An electron and a repulsive charge in a spherical cavity: hypervirial bounds

In effective atomic units, H = −½∇² + 1/r acts in the 3D continuum region r < 2, with ψ = 0 at r = 2. Use moments of the density to locate E, the second level with ℓ = 1, and its force on the wall at r = R = 2, meaning −∂E/∂R at fixed potential. Levels are counted within that sector.

Bounds, including intermediate ones, are rounded outwards (lower ones down, upper ones up). Gaps come from the printed numbers.

With r = 2x and e = 8E, u = r × (radial function) obeys −u″ + Qu = eu, where Q = 2/x² + 4/x. Let ∫u² dx = 1 and w = u′(1)². For g(0) = 0, the commutator with g∂ + ∂g gives ⟨Dg⟩ = g(1)w, where Dg = ½g‴ + 2(e − Q)g′ − Q′g. So
  g = x: w = 2e − 4⟨1/x⟩
  g = x²: w = 4e⟨x⟩ − 4⟨1/x⟩ − 12
  g = x³: w = 6e⟨x²⟩ − 5 − 20⟨x⟩
  g = x⁴: w = 8e⟨x³⟩ − 28⟨x²⟩
  g = x⁵: w = 10e⟨x⁴⟩ + 14⟨x²⟩ − 36⟨x³⟩
  g = x⁶: w = 12e⟨x⁵⟩ + 40⟨x³⟩ − 44⟨x⁴⟩
  g = x⁷: w = 14e⟨x⁶⟩ + 81⟨x⁴⟩ − 52⟨x⁵⟩
  g = x⁸: w = 16e⟨x⁷⟩ + 140⟨x⁵⟩ − 60⟨x⁶⟩
If Dg > 0 inside and g(1) ≤ 0, the two sides have opposite signs, so no level has that e. Dg is linear in e, so checking two energies excludes all between. The windows below are placed knowing the levels, from local-energy bounds.

g = x − 11x² + 103x³ − 580x⁴ + 1556x⁵ − 2063x⁶ + 1321x⁷ − 327x⁸ has g(1) = 0 and
  x·Dg = e(2x − 44x² + 618x³ − 4640x⁴ + 15560x⁵ − 24756x⁶ + 18494x⁷ − 5232x⁸) + 40 − 383x − 2060x² + 38024x³ − 138536x⁴ + 197773x⁵ − 114472x⁶ + 19620x⁷.
At e = 38 that is 40 − 307x − 3732x² + 61508x³ − 314856x⁴ + 789053x⁵ − 1055200x⁶ + 722392x⁷ − 198816x⁸, which stays above 0.34 on 0 < x < 1, coming closest near x = 0.69.
At e = 46 that is 40 − 291x − 4084x² + 66452x³ − 351976x⁴ + 913533x⁵ − 1253248x⁶ + 870344x⁷ − 240672x⁸, which stays above 1.6 on 0 < x < 1, coming closest near x = 0.42.
This excludes 38 ≤ e ≤ 46.

g = 2x − 30x² + 237x³ − 1016x⁴ + 2306x⁵ − 2776x⁶ + 1678x⁷ − 401x⁸ has g(1) = 0 and
  x·Dg = e(4x − 120x² + 1422x³ − 8128x⁴ + 23060x⁵ − 33312x⁶ + 23492x⁷ − 6416x⁸) + 112 − 825x − 4740x² + 60732x³ − 194056x⁴ + 258062x⁵ − 143396x⁶ + 24060x⁷.
At e = 50 that is 112 − 625x − 10740x² + 131832x³ − 600456x⁴ + 1411062x⁵ − 1808996x⁶ + 1198660x⁷ − 320800x⁸, which stays above 1.6 on 0 < x < 1, coming closest near x = 0.20.
At e = 53 that is 112 − 613x − 11100x² + 136098x³ − 624840x⁴ + 1480242x⁵ − 1908932x⁶ + 1269136x⁷ − 340048x⁸, which stays above 0.33 on 0 < x < 1, coming closest near x = 0.41.
This excludes 50 ≤ e ≤ 53.

Local-energy bounds show that the second level is the only one between e = 53 and 99, with the next Δ ≈ 60.6 higher. For each degree of g, linear programs extend chains of excluded windows inwards from those two values until the steps become small, each aimed part of the way to the known level and checked exactly. On what is left, any g with g(1) = 1 puts w between the extremes of Dg.
degree | new windows | e ≥ | e ≤ | gap/Δ | w ≥ | w ≤ | seconds
4 | 0 | 53 | 99 | 0.76 | – | – | 0.05
6 | 0 | 53 | 99 | 0.76 | – | – | 0.07
8 | 1 | 54 | 99 | 0.74 | – | – | 0.09
10 | 3 | 64 | 99 | 0.58 | – | – | 0.1
12 | 14 | 68.0 | 70.7 | 0.045 | 127.0 | 131.9 | 0.5
14 | 11 | 68.83 | 69.11 | 0.0046 | 128.51 | 129.04 | 0.6
16 | 12 | 68.943 | 68.965 | 3.6e-4 | 128.737 | 128.778 | 0.8
The best of these give 8.6178 ≤ E ≤ 8.6207, and the force w/(2R³) = w/16 lies between 8.0460 and 8.0487.

The eigenfunction has e ≈ 69.0, ⟨1/x⟩ ≈ 2.288, ⟨x⟩ ≈ 0.5435 and ⟨x²⟩ ≈ 0.3496 (uncertified), so the first relation reads w ≈ 138.0 − 9.2 ≈ 129.